Charge transfer with three strictly correlated electrons on 7 sites of a triangular lattice

A finite lattice model has three electrons, at most one per site. Along two unit vectors at 60°, the sites are A (0,0), B (1,0), C (3,0), D (0,1), E (2,1), F (0,2), G (1,2):

  A B   C
   D   E
    F G

The gate-screened pair energy 100(1/r − 1/√(r² + 36)) is rounded to w = 84, 42, 34, 23, 18 at squared distances r² = 1, 3, 4, 7, 9. For 0 ≤ x ≤ 0.6 the mean occupations are ρ = A 0.1 + x, B 0.3, C 0.2 + x, D 0.3, E 0.6 − x, F 0.5, G 1 − x. A plan is a mixture of configurations (lists of occupied sites) with these means, and V(x) is the least mean repulsion of any plan.

The pair energies are
   B  C  D  E  F  G
A 84 18 84 23 34 23
B    34 84 42 42 34
C       23 84 23 34
D          34 84 42
E             42 84
F                84

Lower bounds. For a potential u on the sites, let c be the least of repulsion minus summed u over the 35 configurations. Averaging over a plan gives V(x) ≥ c + Σ u_i ρ_i(x), a line of slope u_A + u_C − u_E − u_G. Each u below is optimal at the stated x, and a configuration that attains c is in brackets.
1. At x = 0, u = (0, 30, 11, 30, 80, 80, 114) has c = 130 − 194 = −64 (AEG) and Σuρ = 222.2 − 183x, so V ≥ 158.2 − 183x.
2. At x = 0.6, u = (37, 61, 0, 61, 19, 19, 19) has c = 75 − 56 = 19 (ACF) and Σuρ = 80.2 − x, so V ≥ 99.2 − x.
3. Lines 1 and 2 cross at x ≈ 0.32, where u = (34, 61, 0, 58, 27, 58, 61) has c = 75 − 95 = −20 (ACG) and Σuρ = 145.3 − 54x, so V ≥ 125.3 − 54x.
4. Lines 1 and 3 cross at x ≈ 0.26, where u = (0, 27, 8, 24, 63, 66, 97) has c = 75 − 105 = −30 (ACG) and Σuρ = 184.7 − 152x, so V ≥ 154.7 − 152x.
5. Lines 2 and 3 cross at x ≈ 0.49, where u = (37, 61, 0, 61, 24, 61, 61) has c = 75 − 98 = −23 (ACF) and Σuρ = 146.2 − 48x, so V ≥ 123.2 − 48x.
6. Lines 1 and 4 cross at x ≈ 0.11, where u = (0, 27, 8, 30, 69, 72, 103) has c = 99 − 141 = −42 (AEF) and Σuρ = 199.1 − 164x, so V ≥ 157.1 − 164x.
7. Lines 2 and 5 cross at x ≈ 0.51, where u = (37, 61, 0, 61, 24, 24, 24) has c = 75 − 61 = 14 (ACF) and Σuρ = 90.7 − 11x, so V ≥ 104.7 − 11x.
8. Lines 1 and 6 cross at x ≈ 0.06, where u = (0, 30, 11, 30, 72, 72, 106) has c = 130 − 178 = −48 (AEG) and Σuρ = 205.4 − 167x, so V ≥ 157.4 − 167x.

Upper bounds. At both ends, and wherever the highest line changes, a plan attains it:
x = 0: 0.3 DEG + 0.2 BFG + 0.2 CFG + 0.1 AEG + 0.1 BEG + 0.1 EFG costs 0.3·160 + 0.2·160 + 0.2·141 + 0.1·130 + 0.1·160 + 0.1·210 = 158.2.
Lines 1 and 8, x = 0.8/16 = 0.05: 0.3 DEG + 0.25 CFG + 0.2 BFG + 0.15 AEG + 0.05 BEF + 0.05 BEG costs 0.3·160 + 0.25·141 + 0.2·160 + 0.15·130 + 0.05·126 + 0.05·160 = 149.05.
Lines 8 and 6, x = 0.3/3 = 0.1: 0.2 AEG + 0.2 BFG + 0.2 CFG + 0.2 DEG + 0.1 BEF + 0.1 CDG costs 0.2·130 + 0.2·160 + 0.2·141 + 0.2·160 + 0.1·126 + 0.1·99 = 140.7.
Lines 6 and 4, x = 2.4/12 = 0.2: 0.3 CDG + 0.2 AEG + 0.2 BFG + 0.1 AEF + 0.1 BEF + 0.1 CFG costs 0.3·99 + 0.2·130 + 0.2·160 + 0.1·99 + 0.1·126 + 0.1·141 = 124.3.
Lines 4 and 3, x = 29.4/98 = 0.3: 0.3 CDG + 0.2 ACG + 0.2 AEF + 0.2 BFG + 0.1 BEF costs 0.3·99 + 0.2·75 + 0.2·99 + 0.2·160 + 0.1·126 = 109.1.
Lines 3 and 5, x = 2.1/6 = 0.35: 0.25 AEF + 0.25 CDG + 0.2 ACG + 0.15 BFG + 0.1 BCF + 0.05 BDG costs 0.25·99 + 0.25·99 + 0.2·75 + 0.15·160 + 0.1·99 + 0.05·160 = 106.4.
Lines 5 and 7, x = 18.5/37 = 0.5: 0.3 ACF + 0.2 ACG + 0.2 BDG + 0.1 AEF + 0.1 BCF + 0.1 CDG costs 0.3·75 + 0.2·75 + 0.2·160 + 0.1·99 + 0.1·99 + 0.1·99 = 99.2.
Lines 7 and 2, x = 5.5/10 = 0.55: 0.45 ACF + 0.2 ACG + 0.2 BDG + 0.05 BCF + 0.05 BDE + 0.05 CDG costs 0.45·75 + 0.2·75 + 0.2·160 + 0.05·99 + 0.05·160 + 0.05·99 = 98.65.
x = 0.6: 0.5 ACF + 0.2 ACG + 0.2 BDG + 0.1 BCD costs 0.5·75 + 0.2·75 + 0.2·160 + 0.1·141 = 98.6.
Mixing neighbouring plans attains it in between, so V is exact throughout. Its greatest sag below its end-to-end chord is 19.3, and relative to that the largest gap was 46% with 2 lines, 23% with 3, 5.4% with 4 or 5, 2.0% with 6 and 0.65% with 7.

At a kink two potentials are optimal, so their difference stops a combination of counts n from fluctuating:
x | slope | in every optimal plan
0.05 | −183 → −167 | n(EFG) = 2
0.1 | −167 → −164 | n(ADF) = 1
0.2 | −164 → −152 | n(ABC) = 1
0.3 | −152 → −54 | 5n(EG) + 3n(CF) = 8
0.35 | −54 → −48 | n(ADF) − n(E) = 1
0.5 | −48 → −11 | n(FG) = 1
0.55 | −11 → −1 | n(EFG) = 1
For any bias b between −152 and −54, V(x) − bx is least at x = 0.3.